Certifying the spin gap of a C₁₂H₁₂ hydrocarbon with one square in the extended Hubbard model

The molecule is C₁₂H₁₂, with the SMILES C=CC=C1C(=C)C(=CC=C)C1=C. Its 12 carbons, numbered in that order, have one π orbital each, and the 12 bonds are 1–2–3–4–5–6, 7–8–9–10, 11–12, 4–11, 5–7 and 7–11. The Hamiltonian is H = −Σ tᵢⱼhᵢⱼ + U Σ nᵢ↑nᵢ↓ + V Σ (nᵢ − 1)(nⱼ − 1), where hᵢⱼ = Σσ (c†ᵢσ cⱼσ + h.c.) hops along a bond. The hopping tᵢⱼ is 0.9 on 2–3, 4–5, 4–11, 5–7, 7–11 and 8–9, and 1.1 on the other bonds, with U = 3 and V = 0.5 on the bonds.

For 12 π electrons in this finite lattice model, E(S) is the lowest energy with total spin S. Which spin lies lowest, and by how much?

Bounds are rounded outwards (lower ones down, upper ones up). Gaps and percentages come from the rounded numbers.

The Hückel levels are ±2.369, ±1.638, ±1.379, ±1.100, ±0.738 and ±0.407, so 12 free electrons close a shell below a gap of 0.814. Atom by atom, the frontier orbitals are (0.33, 0.12, −0.34, −0.23, 0.16, 0.43, −0.23, −0.34, 0.12, 0.33, 0.16, 0.43) at −0.407 and (0.33, −0.12, −0.34, 0.23, 0.16, −0.43, 0.23, −0.34, −0.12, 0.33, 0.16, −0.43) at 0.407. Atoms 1, 3, 5, 8, 10 and 11 form one sublattice, against six in the other, so Ovchinnikov's rule suggests S = 0. The table has the first four of the seven possible spins.

S | multiplets | free electrons | E(S) ≤ (Lanczos vector)
0 | 226,512 | −15.26 | −9.259
1 | 382,239 | −14.45 | −8.619
2 | 196,625 | −12.97 | −7.695
3 | 44,044 | −10.77 | −6.322

The trial states suggest Δ = E(1) − E(0) ≈ 0.640, but a positive lower bound on Δ needs a lower bound on E(1) above −9.259. We minimize ⟨H⟩ over moments for which ⟨A†B⟩ is a positive semidefinite matrix, and verify the dual solution in interval arithmetic. The sector enters as ⟨A†Z⟩ = 0 for Z = Σnᵢ − 12 and the total Sᶻ − S and S⁺, which annihilate a multiplet's top state. Moments are averaged over particle–hole conjugation and the four permutations of the atoms that preserve H. Rung 0 draws A and B from 1, cᵢσ, nᵢ, nᵢ↑nᵢ↓, cᵢ↑cᵢ↓ and the spins Sᵢ, and each later rung adds a family, all together with adjoints, spin-rotated images and i ↔ j.

rung | added | moments | seconds | E(0) ≥ | E(1) ≥ | Δ ≥ | Δ ≤
0 | – | 132 and 230 | 0.2 | −15.265 | −14.450 | −5.191 | 6.646
1 | nᵢ↓cᵢ↑ on the 12 atoms | 168 and 308 | 0.3 | −10.771 | −10.324 | −1.065 | 2.152
2 | c†c and cc on all 66 pairs (the D, Q and G conditions) | 1064 and 2701 | 37 | −9.442 | −8.862 | 0.397 | 0.823
3 | Sᶻᵢcⱼ↑ + S⁻ᵢcⱼ↓ on the 12 bonds | 1145 and 2864 | 40 | −9.414 | −8.839 | 0.420 | 0.795
4 | nᵢcⱼ↑ on the 12 bonds | 1288 and 3161 | 45 | −9.382 | −8.812 | 0.447 | 0.763
5 | c†ⱼ↓cᵢ↑cᵢ↓ on the 12 bonds | 1493 and 3580 | 55 | −9.352 | −8.785 | 0.474 | 0.733
6 | Sᶻᵢcₖ↑ + S⁻ᵢcₖ↓ on the 14 pairs i, k two bonds apart | 1781 and 4206 | 77 | −9.331 | −8.760 | 0.499 | 0.712

Rung 2 is the first to prove Δ > 0, and the last bracket is 33% as wide as the expected gap. For the other spins, rung 2 without the condition on S⁺ gives E(S) ≥ −7.857 for all S ≥ 2. So the ground state is a singlet, as the sublattice count suggested, and these bounds put every other spin at least 0.499 higher. The differences of each rung's two lower bounds, 0.447, 0.580, 0.575, 0.570, 0.567 and 0.571 from rung 1 on, are only estimates. At rung 1, a rotation-invariant mixture with only ⟨S²⟩ ≥ 2 has 168 moments and gives E(1) ≥ −10.771, a loss of 0.447. Keeping Sᶻ = 1 but dropping the condition on S⁺ gives −10.324, with no loss at these digits.

Some uncertified moments at rung 6, beside the symmetry-averaged trial states', are:

moment | S = 0, optimum | S = 0, trial | S = 1, optimum | S = 1, trial
⟨Sᶻ₁⟩ | 0.000 | 0.000 | 0.134 | 0.128
⟨Sᶻ₂⟩ | 0.000 | 0.000 | −0.012 | −0.027
⟨Sᶻ₃⟩ | 0.000 | 0.000 | 0.134 | 0.149
⟨Sᶻ₄⟩ | 0.000 | 0.000 | 0.054 | 0.051
⟨Sᶻ₅⟩ | 0.000 | 0.000 | −0.010 | −0.011
⟨Sᶻ₆⟩ | 0.000 | 0.000 | 0.199 | 0.211
⟨h₁₂⟩ | 1.617 | 1.640 | 1.436 | 1.492
⟨h₂₃⟩ | 0.691 | 0.661 | 0.872 | 0.840
⟨h₃₄⟩ | 1.485 | 1.517 | 1.158 | 1.152
⟨h₄₅⟩ | 0.600 | 0.566 | 0.735 | 0.734
⟨h₅₆⟩ | 1.549 | 1.587 | 1.289 | 1.291
electrons per orbital at −0.738 | 1.840 | 1.844 | 1.707 | 1.730
electrons per orbital at −0.407 | 1.737 | 1.779 | 1.193 | 1.181
electrons per orbital at 0.407 | 0.263 | 0.221 | 0.807 | 0.819
electrons per orbital at 0.738 | 0.160 | 0.156 | 0.293 | 0.270

For other values of V the first rungs give these lower bounds on Δ.

V | E(0) ≤ | E(1) ≤ | difference | rung 1 | rung 2
0 | −8.521 | −7.948 | 0.573 | −0.270 | 0.295
0.375 | −9.062 | −8.441 | 0.621 | −0.843 | 0.373
0.75 | −9.681 | −9.000 | 0.681 | −1.567 | 0.448
1.5 | −11.305 | −10.445 | 0.860 | −3.745 | 0.542
3 | −21.818 | −18.663 | 3.155 | −4.784 | 1.565